Eight electrons in a three-dimensional parabolic dot

N = 8 electrons have H = Σ½(pᵢ² + rᵢ²) + ΣV(rᵢⱼ) on ℝ³, in oscillator units, with V = 0.5/r for each of 28 pair distances r. This is Hooke's atom with ω = 4 in atomic units. E is the ground-state energy.

Bounds are rounded outwards (lower ones down, upper ones up), and the constants in the Onsager bound in the safe direction. Gaps come from the printed numbers.

Filling shells gives 2 × 1.5 + 6 × 2.5 = 18 for V = 0, of which 16.5 is internal. Keeping fractions x of the internal kinetic energy and y of the trap leaves 16.5√(xy).

Tangent: convexity in r² gives 1/r ≥ 3/(2 × 2.35) − r²/(2 × 2.35³). Over 28 pairs that uses 8 × 0.5/2.35³ = 0.30822 of the trap, so E ≥ 1.5 + 16.5√0.69178 + 21/2.35, at least 24.15.

Pairs: give them 0.2 of the kinetic energy and 0.46 of the trap, as 0.4p²/8 + 0.46r²/16 + 0.5/r each. Its levels are certified to be at least 0.4329 if even and 0.4568 if odd, and the Young diagram [2⁴] allows the most even pairs, (28 − 8)/2 = 10. So E ≥ 1.5 + 16.5√(0.8 × 0.54) + 10 × 0.4329 + 18 × 0.4568 ≥ 24.89. Giving them everything, as Hall and Post do, yields 24.39.

Onsager: centre a countercharge 8 on the centre of mass, ρ = 0, filling a ball of radius 2.35. Its potential is at least 12(1 − ρ²/16.5675)/2.35, and its self-energy is 38.4/2.35. Spreading each electron in a ball of radius 2.35/∛8 costs at most 0.9∛8/2.35. As field energy is positive, ΣV + 0.30822 × ½Σρᵢ² ≥ 0.5 × (24.510 − 6.128) up to rounding, so E ≥ 1.5 + 16.5√0.69178 + 9.191, at least 24.41.

From above, take the closed-shell determinant at internal frequency Ω. By relative quanta q, with 1/r in units of √(Ω/2π):
q | pairs | ⟨1/r⟩ | product
0 | 7 | 2 | 14.000
1 | 18 | 4/3 | 24.000
2 | 3 | 7/6 | 3.500
The sum is 41.500, so the energy is 1.5 + 8.25(Ω + 1/Ω) + 8.278√Ω, and Ω = 0.8 gives E ≤ 25.82.

Relative to the shift 25.82 − 18, the gaps are 21% for the tangent, 12% for pairs and 18% for Onsager, so 24.89 ≤ E ≤ 25.82.

For other N:
N | free | tangent point | tangent bound | radius | Onsager | Ω | upper
4 | 8 | 2.2 | 9.40 | 2.25 | 9.33 | 0.87 | 9.82
7 | 15.5 | 2.35 | 20.16 | 2.3 | 20.28 | 0.82 | 21.44
9 | 21.5 | 2.45 | 29.18 | 2.4 | 29.60 | 0.8 | 31.27
16 | 46 | 2.75 | 69.13 | 2.7 | 71.73 | 0.74 | 75.33